The transverse-field Ising model on an 8-site fragment of the triangular lattice, at Γ = 4

With Pauli matrices on 8 sites, H = C − Γ Σ Xᵢ and C = Σ J ZᵢZⱼ over 11 bonds:
J = 2 on 2–3, 6–8
J = 1 on 3–4, 4–5, 5–8
J = −1 on 1–3, 1–4, 3–5, 4–6, 5–6, 6–7
Bound the lowest energy E₀.

Bounds are rounded outwards (lower ones down, upper ones up), and the values g(b) are rounded down before they are summed. Errors come from the printed bounds.

C is least, −9, in 6 configurations, such as {1,3,5,6,7} down, which frustrates 1–4, 4–6. So −9 − 8×4 = −41 ≤ E₀ ≤ −32, the energy with every X = 1. Give each site half of its bonds' energy, of size at most ½Σ|J|. Xᵢ anticommutes with that, so E₀ ≥ −√(4² + 0.5²) − 2×√(4² + 1²) − √(4² + 1.5²) − 2×√(4² + 2²) − 2×√(4² + 2.5²) ≥ −34.928.

No off-diagonal element is positive, so E₀ ≥ min Hψ/ψ over configurations, for any ψ > 0 (Barta). Take ψ = r^(C/2) with r = 0.886. If flipping site i raises C by 2bᵢ, then Hψ/ψ = Σ g(bᵢ) with g(b) = −b/2 − 4×0.886ᵇ, which is at least −4.684 at b = 5, −4.465 at 4, −4.283 at 3, −4.14 at 2, −4.044 at 1, −4 at 0, −4.015 at −1, −4.096 at −2, −4.252 at −3, −4.492 at −4, −4.827 at −5. The worst configuration at each value of C:
C | configurations | down spins of the worst | Hψ/ψ
−9 | 6 | {1,3,5,6,7} | g(5) + g(4) + 2g(3) + g(2) + g(1) + 2g(0) ≥ −33.899
−7 | 16 | {1,3,5,6} | g(5) + g(4) + g(3) + g(2) + g(1) + 2g(0) + g(−1) ≥ −33.631
−5 | 24 | {3…7} | g(5) + g(3) + 2g(2) + 2g(1) + 2g(−2) ≥ −33.527
−3 | 36 | {1,4,5,6,7} | g(5) + g(3) + g(2) + g(1) + 2g(0) + g(−2) + g(−3) ≥ −33.499
−1 | 44 | {2…7} | g(5) + g(3) + g(2) + g(1) + 3g(−2) + g(−3) ≥ −33.691
1 | 44 | {1,5,6,7} | 2g(3) + g(2) + g(1) + 3g(−2) + g(−5) ≥ −33.865
3 | 40 | {1,5,6} | g(3) + g(2) + g(1) + g(−1) + 3g(−2) + g(−5) ≥ −33.597
5 | 28 | {3,4,5,7} | g(2) + g(1) + g(0) + 2g(−1) + g(−2) + g(−4) + g(−5) ≥ −33.629
7 | 14 | {2,3,4} | g(1) + g(0) + g(−1) + 3g(−2) + g(−3) + g(−5) ≥ −33.426
9 | 4 | {2,3,4,5,7} | g(0) + 2g(−1) + 2g(−2) + g(−3) + g(−4) + g(−5) ≥ −33.793
So Barta's bound is E₀ ≥ −33.899.

The eigenvector certifies −33.07737 ≤ E₀ ≤ −33.07736. It has mean X ≈ 0.97, and weight ≈ 0.069 on the 6 minima of C. Optimized Barta and Rayleigh bounds, with sizes counted after symmetry, and errors from that upper end relative to the 1.07736 that it gains below −32:
  log ψ ∝ C (1 parameter): −33.878 (74%) and −33.0703 (0.66%)
  a weight per bond (11 parameters): −33.531 (42%) and −33.0725 (0.45%)
  + ZᵢZⱼ at distance 2 (22 parameters): −33.147 (6.5%) and −33.07727 (<0.01%)
  + all ZᵢZⱼ (28 parameters): −33.128 (4.7%) and −33.07731 (<0.01%)
  + any function of each bᵢ (38 parameters): −33.0858 (0.78%) and −33.07736 (<0.01%)
Minimizing ⟨H⟩ subject only to ⟨O†O⟩ ≥ 0 needs no enumeration. It gives −33.101 (2.2%; 92 moments) with O spanned by 1 and single Paulis, −33.101 (2.2%; 184 moments) with bond ZZ too and −33.07744 (<0.01%; 946 moments, 0.5 s) with all bond strings.

The two simple lower bounds at other fields, each retuned, with wC shared out among the sites and the rest bounded by C's minimum:
Γ | w | anticommutation ≥ | r | Barta ≥ | E₀ ≤
0.25 | 0.15 | −10.52 | 0.51 | −9.79 | −9.45
1 | 0.55 | −15.04 | 0.695 | −13.25 | −12.02
3 | 1 | −27.75 | 0.854 | −26.45 | −25.43
10 | 1 | −81.24 | 0.9514 | −80.78 | −80.42